BH⁵⁺ at a bond length of 2.5, lowest δ state: a short moment bootstrap, with its complete proof

An electron moves around two fixed nuclei on the z axis: A, of charge 5, at z = −1.25, and B, of charge 1, at z = 1.25. The boron nucleus is A, not B. The electron's distances are a from A and b from B. E is the lowest level with angular momentum 2 about the z axis. In atomic units, without the constant Coulomb energy between A and B,
  H = −∇²/2 + V, with V = −5/a − 1/b.
A large variational calculation gives a computed E, which guides the searches but is not used in the proofs. The task is to bound E from both sides without a basis set, by a proof that can be checked by hand.

Use the prolate spheroidal coordinates λ = 2(a + b)/5 and μ = 2(a − b)/5, and let p = λ² − μ², so that λ ≥ 1, −1 ≤ μ ≤ 1 and V = 16μ/(5p) − 24λ/(5p). The lowest state is unique and has no nodes beyond those that its symmetry forces, so it is χ times a function of λ and μ, where χ = (x + iy)². As ∇²χ = 0, ∇²(χf) = χΔf, where Δf = ∇²f + 2∇χ·∇f/χ. Then
  |∇λ|² = 16(λ² − 1)/(25p), |∇μ|² = 16(1 − μ²)/(25p), ∇λ·∇μ = 0, Δλ = 96λ/(25p), Δμ = −96μ/(25p).

Let ψ be the lowest state, ⟨X⟩ the mean of X with weight |ψ|², and g = ∇ ln(ψ/χ). For any function f, ⟨f(H − E)⟩ = 0, which after integrating by parts reads
  ⟨f|g|²/2 + f(V − E) − Δf/4⟩ = 0.
For any vector field Y, integrating by parts gives
  ⟨Y·g + div Y/2⟩ = 0,
where div includes the weight |χ|², so that div(h∇v) = ∇h·∇v + hΔv. Here Y and ∇f must stay bounded near the charges, have no jumps, and grow at most like a power, so that no boundary term is left. The bootstrap keeps a few of these identities, forgets that they come from a wave function, and allows any probability distribution of the configuration and of g that satisfies them. The bound is the lowest energy of any allowed distribution. An identity that this distribution already satisfies can't improve it alone. One that it violates may not either, if other distributions tie with it. To prove a bound, add the identities with multipliers, so that f and Y become sums. Completing the square in g gives
  ⟨f(V − E) − Δf/4 + div Y/2 − |Y|²/(2f)⟩ ≤ 0, provided that f ≥ 0.
So if the function in these brackets is nowhere negative with E₀ in place of E, then (E − E₀)⟨f⟩ ≥ 0, and E ≥ E₀. “Proved” means that this was verified rigorously for all configurations by Bernstein subdivision. Proved bounds are rounded outwards, the window comes from the printed bounds, and its percentage is rounded up. Limits are for ε → 0⁺, and a vanishing probability can still add to a mean that is large there. The distributions are rounded, so they meet even the kept identities only to within about 3% of their terms.

Each round scans a list of 9 simple identities for single additions, taking each f with its matching Y. It also looks for groups, by adding all the identities up to some degree and, if they gain, dropping the least useful in turn. It sets aside additions that gain too little, are numerically doubtful, or would bring more than 6 new identities or 10 in all. Of the rest it keeps the one with the largest estimate of ln(old gap/new gap)/(n + 1), even if another has a better bound. Here n is the number of identities added, and the gap is to the computed E. Any other additions shown are picked afterwards, and only if their bounds are worse and don't nearly tie. The tests on the distributions also come afterwards, and play no part in the choice.

Start with (1) and (2):
  (1) f = 1: ⟨|g|²⟩/2 + 16⟨μ/p⟩/5 − 24⟨λ/p⟩/5 − E = 0.
  (2) Y = ∇λ: ⟨∇λ·g⟩ + 48⟨λ/p⟩/25 = 0.
With f = 1 and Y = 4.17∇λ, E ≥ −5.6 is proved.
The allowed distribution with the lowest energy is about this one (computed), which no wave function has:
  probability 1 at λ = 1/ε + 1, μ = 0 (far away, in the midplane), with g = −4.17∇λ
  probability 2.8ε at λ = 1, μ = ε − 1 (at A), with g = −4.17∇λ

Round 1. Some of the candidate identities, tested on this distribution with E = −5.6:
  (3) Y = μ∇μ: ⟨μ∇μ·g⟩ + 8⟨1/p⟩/25 − 56⟨μ²/p⟩/25 = 0.
    Here the left side is 0 + 0.45 − 3.14 ≈ −2.69.
  (4) Y = μ∇λ: ⟨μ∇λ·g⟩ + 48⟨λμ/p⟩/25 = 0.
    Here the left side is 0 − 2.69 ≈ −2.69.
  (5) Y = ∇μ: ⟨∇μ·g⟩ − 48⟨μ/p⟩/25 = 0.
    Here the left side is 0 + 2.69 ≈ 2.69.
  (6) Y = λ∇μ: ⟨λ∇μ·g⟩ − 48⟨λμ/p⟩/25 = 0.
    Here the left side is 0 + 2.69 ≈ 2.69.
Adding identities to those kept so far would give (computed):
  (3): E ≥ −1.96
  (4): no gain (meaning under about 1% of what is left to gain)
  (5): E ≥ −2.00
  (6): E ≥ −2.96
  (3) and (5): E ≥ −1.75
Keep (3) and (5). The optimum is near f = 1 and Y = 2.25∇λ + (1.72 − 0.352μ)∇μ. To more digits, its bound is −1.746.
The search goes on, and adds identities in one more round. A short proof is then sought for each round in turn, from the last back, and this is the latest round that gives one. The best bound proved along the way, by Bernstein subdivision, is E ≥ −1.7367, with f = 1 − 0.4μ and Y = (2.24 − 0.9μ)∇λ + (1.589 − 0.994μ)∇μ.

For a short proof, settle for E₀ = −1.75. Try larger and larger scales for the multipliers, rounding them to whole numbers one at a time and optimizing the rest again. The shortest proof found has f = 28 and Y = 63∇λ + (48 − 10μ)∇μ. Then
  Δf = 0
  div Y = −32(5 − 189λ + 144μ − 35μ²)/(25p)
  |Y|² = 63504(λ² − 1)/(25p) + 16(1 − μ²)(48 − 10μ)²/(25p)
  U = f(V − E₀) − Δf/4 + div Y/2 = 0.04(1225p − 16(5 + 21λ + 4μ − 35μ²))/p
No term of f is negative, so it remains to show that 2fU ≥ |Y|². Multiply by D = 25(λ² − μ²), which is positive:
  2DU = −160 − 672λ − 128μ + 2450λ² − 1330μ²
  D|Y|² = −26640 − 15360μ + 63504λ² − 35264μ² + 15360μ³ − 1600μ⁴
  N = D(2fU − |Y|²) = 22160 − 18816λ + 11776μ + 5096λ² − 1976μ² − 15360μ³ + 1600μ⁴
N/(Df²) is lowest near λ = 1.9, μ = −0.53, so try simple squares, including some that are small there, along with factors that can't be negative in any configuration, and choose among them by linear programming:
  N = 104(13 − 7λ)² + 77(1 − μ)(7 + 13μ)² + 37(6 + 7μ − 9μ²)²/2 + (1 − μ)(19 + 16μ²) + 126 + 112λ + 201μ²/2 + 203μ⁴/2
In the final forms, every term is a product of squares and of factors that are nonnegative in the allowed ranges, so N ≥ 0 everywhere, and E ≥ −1.75.

For an upper bound, try ψ = χP exp(−S), with S = αλ and P a polynomial. With the parameters optimized (computed), a constant polynomial gives −1.4754. Add up to three more terms, one at a time, for as long as each closes at least 5% of the gap to the computed E and leaves the working short.
For the first of them, 10 candidates are tried. The best, and a few of those that do clearly worse, would give:
  λ²μ²: −1.4776
  μ: −1.6579
  λ³: −1.4757
Keep μ.
The other nine are tried for the next term, and are listed in the same way:
  λ²μ²: −1.6941
  λμ²: −1.7087
  μ²: −1.7144
Keep μ².
The other eight are tried for the next term, and are listed in the same way:
  λ²: −1.7144
  λμ²: −1.7144
  λ³: −1.7144
  μ³: −1.7239
Keep μ³.

Take S = 20λ/9 and P = 6 − 11μ + 13μ² − 8μ³. By the variational principle E ≤ ⟨WP² + |∇P|²/2⟩/⟨P²⟩, where ⟨X⟩ is now the mean of X with weight |χ|² exp(−2S). Here
  W = V + ΔS/2 − |∇S|²/2 = 8(80 − 27λ + 162μ − 80λ²)/(405p)
  P² = 36 − 132μ + 277μ² − 382μ³ + 345μ⁴ − 208μ⁵ + 64μ⁶
  |∇P|²/2 = 8(121 − 572μ + 1083μ² − 676μ³ − 628μ⁴ + 1248μ⁵ − 576μ⁶)/(25p)
The volume element times |χ|² is proportional to (1 − μ²)²(λ² − 1)²(λ² − μ²), with μ from −1 to 1 and λ from 1 to ∞. Every integrand is then a polynomial times exp(−kλ), and the integrals Aₙ of λⁿ exp(−kλ) obey Aₙ = A₀ + nAₙ₋₁/k.
With the exact means, ⟨P²⟩ ≈ 89.3604 and ⟨WP² + |∇P|²/2⟩ ≈ −154.041, which proves E ≤ −1.7238.

Together, −1.75 ≤ E ≤ −1.7238, a window of 0.0262. The continuum for this symmetry starts at 0, so the state is bound, and the window is at most 1.6% of its binding energy.